Two-electron density-matrix bounds for singlet CaGe at 3.4 Å, (6e, 8o)

The bond is stretched from 2.81 to 3.4 Å. H is the Coulomb Hamiltonian of 6 electrons in the 8 natural orbitals of a ¹B₁ CASSCF/cc-pVDZ solution, with 23 inner orbitals (12 a₁, 1 a₂, 5 b₁, 5 b₂) kept full. This finite model is defined by its integrals in double precision, and its lower bounds say nothing about the continuum.

Orbitals (C2v labels; main atomic weights; outer means beyond the valence shells):
1 (a₁): σ; Ge 4s 45%, Ge 4p 33%
2 (a₁): σ on Ge; Ge 4s 52%, Ge 4p 40%
3 (a₁): σ on Ca; Ca 4s 64%, Ca 4p 26%
4 (b₁), 5 (b₂): Ge 4pπ
6 (a₁): partly outer σ
7 (b₁): outer π
8 (b₂): outer Ge dπ

The determinant Φ with occupations |22200000⟩ lies at −2751.8998 hartree. E is H's lowest singlet eigenvalue, in millihartree (mEh) from there, and −E will be called the correlation energy. How closely does each positivity condition bound E, and what does it forbid?

Energy bounds are rounded outwards (lower ones down, upper ones up). The gaps and percentages that follow come from the printed numbers.

⟨H⟩ is linear in the one- and two-electron density matrices (the moments), so its minimum under conditions that every state obeys is a lower bound, here certified in interval arithmetic. The minimizing moments are called the optimum. With annihilators a, occupations n = a†a and their total N, ⟨B†B⟩ ≥ 0 for any linear combination B of monomials aa (D), a†a† (Q) or a†a (G). For aaa (T1) or a†aa (T2), the three-electron terms cancel in ⟨B†B + BB†⟩ ≥ 0. The moments are spin-invariant, and obey the sum rules ⟨X(N − 6)⟩ = ⟨XS_z⟩ = 0 for X = 1 or a†a. So the 6 electrons form 6 singlet and 9 triplet pairs, and the 10 holes 15 and 30. The 352 distinct moments fill blocks of these sizes.
operators | A₁ | A₂ | B₁ | B₂
D, Q, spin 0 | 16 | 4 | 8 | 8
D, Q, spin 1 | 8 | 4 | 8 | 8
G, spin 0 | 24 | 8 | 16 | 16
G, spin 1 | 24 | 8 | 16 | 16
T1, spin 1/2 | 52 | 32 | 42 | 42
T1, spin 3/2 | 12 | 16 | 14 | 14
T2, spin 1/2 | 160 | 96 | 128 | 128
T2, spin 3/2 | 64 | 48 | 56 | 56

Full CI (288 ¹B₁ functions) gives a state Ψ with the leading weights |22110000⟩ 0.944, |20112000⟩ 0.012, |20110200⟩ 0.0049, |02112000⟩ 0.0047, |02111001⟩ 0.0042, |21100110⟩ 0.0034 and occupations 1.963, 1.933, 1.000, 0.999, 0.048, 0.027, 0.016, 0.014. By symmetry Φ has no weight in it, so the correlation energy here includes a change of configuration. Another singlet lies only about 24 mEh higher, so an optimum may resemble a mixture of states more than Ψ. Ψ proves E ≤ −179.517 and is numerically exact, so a lower bound's gap to that is its own slack.

In the ladder, Pauli caps each spin orbital at one electron. An eigenvalue is the least value of a condition's mean square over B with coefficients of norm 1, and the last column has those below −10⁻⁵ of the next two conditions, at each optimum.
conditions | E ≥ | gap | gap over −E | seconds | eigenvalues
D | −1211 | 1031.483 | 575% | 0.04 | Q −1.9, G −5.7
D+Pauli | −913 | 733.483 | 409% | 0.04 | Q −1.0, G −2.9
DQ | −450 | 270.483 | 151% | 0.05 | G −0.81, T1 −0.37
DG | −207.6 | 28.083 | 16% | 0.07 | Q −0.16, T1 −0.17
DQG | −198.32 | 18.803 | 10% | 0.08 | T1 −0.021, T2 −0.030
DQG+T1 | −191.29 | 11.773 | 6.6% | 0.2 | T2 −0.013
DQG+T2 | −180.477 | 0.960 | 0.53% | 1.2 | T1 −0.00035
DQG+T1+T2 | −180.467 | 0.950 | 0.53% | 1.2 | –

D alone lets orbital 2 [σ on Ge] hold 2.24 electrons, and Pauli closes 29% of the D gap.

The D+Pauli optimum violates Q, for example on orbital 1 [σ]. For B = a†₁↑a†₁↓, B†B = (1−n₁↑)(1−n₁↓) = 1 − n₁↑ − n₁↓ + n₁↑n₁↓ has the mean 0.014 in Ψ, but −0.592 in that optimum. In all, Q closes 63% of the D+Pauli gap. Imposing this inequality alone gives E ≥ −888, or 5.4% of the gain from Q.

The DQ optimum violates G, for example on orbitals 3 [σ on Ca] and 5 [Ge 4pπ]. For B = a†₃↑a₅↓, B†B = (1−n₃↑)n₅↓ = n₅↓ − n₃↑n₅↓ has the mean 0.012 in Ψ, but −0.271 in that optimum. In all, G closes 93% of the DQ gap. Imposing this inequality alone gives E ≥ −443, or 2.8% of the gain from G. All of G on these 2 orbitals gives E ≥ −442, or 3.2% of that gain.

The DG optimum violates Q, for example on orbitals 2 [σ on Ge] and 4 [Ge 4pπ]. Take B₁ = a†₂↑a†₂↓ and B₂ = a†₄↑a†₄↓.
rounded mean of | Ψ | DG
B₁†B₁ = (1−n₂↑)(1−n₂↓) = 1 − n₂↑ − n₂↓ + n₂↑n₂↓ | 0.026 | 0.041
B₂†B₂ = (1−n₄↑)(1−n₄↓) = 1 − n₄↑ − n₄↓ + n₄↑n₄↓ | 0.005 | 0.041
B₁†B₂ = a₂↓a₂↑a†₄↑a†₄↓ = a†₄↑a†₄↓a₂↓a₂↑ | 0.000 | −0.111
In the last column the cross term's size exceeds the Cauchy–Schwarz limit √(0.041×0.041) = 0.041. For B = B₁ + B₂, ⟨B†B⟩ = 0.041 + 0.041 − 2×0.111 = −0.140, against 0.031 in Ψ. In all, Q closes 33% of the DG gap. Imposing this 2×2 block alone gives E ≥ −206.8, or 8.6% of the gain from Q. All of Q on these 2 orbitals gives E ≥ −206.8, or 8.6% of that gain.

The DQG optimum violates T1, for example on orbitals 1 [σ], 2 [σ on Ge], 5 [Ge 4pπ] and 8 [outer Ge dπ]. Take B₁ = a₈↑a₅↑a₂↓ and B₂ = a₈↑a₅↑a₁↓ (braces are anticommutators).
rounded mean of | Ψ | DQG
{B₁†, B₁} = n₂↓n₅↑n₈↑ + (1−n₂↓)(1−n₅↑)(1−n₈↑) = 1 − n₂↓ − n₅↑ − n₈↑ + n₂↓n₅↑ + n₂↓n₈↑ + n₅↑n₈↑ | 0.0164 | 0.0334
{B₂†, B₂} = n₁↓n₅↑n₈↑ + (1−n₁↓)(1−n₅↑)(1−n₈↑) | 0.0066 | 0.0129
{B₁†, B₂} = [n₅↑n₈↑ − (1−n₅↑)(1−n₈↑)]a†₂↓a₁↓ = −(1 − n₅↑ − n₈↑)a†₂↓a₁↓ | −0.0045 | −0.0271
In the last column the cross term's size exceeds the Cauchy–Schwarz limit √(0.0334×0.0129) = 0.0208. For B = B₁ + B₂, ⟨B†B + BB†⟩ = 0.0334 + 0.0129 − 2×0.0271 = −0.0079, against 0.0140 in Ψ. In all, T1 closes 37% of the DQG gap. Imposing this 2×2 block alone gives E ≥ −198.08, or 3.4% of the gain from T1. All of T1 on these 4 orbitals gives E ≥ −197.99, or 4.7% of that gain.

The DQG optimum violates T2, for example on orbitals 1 [σ] and 3 [σ on Ca]. For B = a†₁↓a₃↑a₁↑, {B†, B} = n₁↑(1−n₁↓)n₃↑ + (1−n₁↑)n₁↓(1−n₃↑) = n₁↓ − n₁↑n₁↓ + n₁↑n₃↑ − n₁↓n₃↑ has the mean 0.004 in Ψ, but −0.005 in that optimum. In all, T2 closes 95% of the DQG gap. Imposing this inequality alone gives E ≥ −198.19, or 0.7% of the gain from T2. All of T2 on these 2 orbitals gives E ≥ −198.19, or 0.7% of that gain.

The DQG+T1 optimum violates T2, for example on orbitals 1 [σ] and 2 [σ on Ge]. Take B₁ = a†₂↓a₂↑a₁↑ and B₂ = a†₁↓a₂↑a₁↑.
rounded mean of | Ψ | DQG+T1
{B₁†, B₁} = n₁↑n₂↑(1−n₂↓) + (1−n₁↑)(1−n₂↑)n₂↓ = n₂↓ + n₁↑n₂↑ − n₁↑n₂↓ − n₂↑n₂↓ | 0.005 | 0.017
{B₂†, B₂} = n₁↑(1−n₁↓)n₂↑ + (1−n₁↑)n₁↓(1−n₂↑) | 0.003 | 0.005
{B₁†, B₂} = −[n₁↑n₂↑ − (1−n₁↑)(1−n₂↑)]a†₁↓a₂↓ = (1 − n₁↑ − n₂↑)a†₁↓a₂↓ | −0.001 | −0.016
In the last column the cross term's size exceeds the Cauchy–Schwarz limit √(0.017×0.005) = 0.009. For B = B₁ + B₂, ⟨B†B + BB†⟩ = 0.017 + 0.005 − 2×0.016 = −0.010, against 0.006 in Ψ. In all, T2 closes 92% of the DQG+T1 gap. Imposing this 2×2 block alone gives E ≥ −190.61, or 6.3% of the gain from T2. All of T2 on these 2 orbitals gives E ≥ −190.61, or 6.3% of that gain.

The optima's moments, here and above, are uncertified. In this selection, n with no arrow counts both spins, and S is an orbital's spin.
rounded mean of | Ψ | DQG+T1+T2 | DQG+T1 | DQG | DQ
n₁ | 1.963 | 1.959 | 1.927 | 1.913 | 1.668
n₂ | 1.933 | 1.928 | 1.888 | 1.874 | 1.440
n₃ | 1.000 | 0.999 | 0.984 | 0.972 | 1.008
n₄ | 0.999 | 1.001 | 1.020 | 1.039 | 0.745
n₅ | 0.048 | 0.053 | 0.106 | 0.110 | 0.615
n₆ | 0.027 | 0.028 | 0.032 | 0.039 | 0.211
n₇ | 0.016 | 0.017 | 0.023 | 0.031 | 0.219
n₈ | 0.014 | 0.015 | 0.019 | 0.022 | 0.095
a†₅↑a†₅↓a₂↓a₂↑ | −0.109 | −0.111 | −0.109 | −0.106 | −0.020
a†₆↑a†₆↓a₂↓a₂↑ | −0.069 | −0.070 | −0.076 | −0.086 | −0.198
a†₅↑a†₅↓a₁↓a₁↑ | −0.068 | −0.070 | −0.076 | −0.081 | −0.058
S₃·S₄ | −0.737 | −0.731 | −0.682 | −0.641 | −0.296
S₃·S₇ | −0.006 | −0.005 | 0.004 | 0.002 | −0.038

So −180.467 ≤ E ≤ −179.517.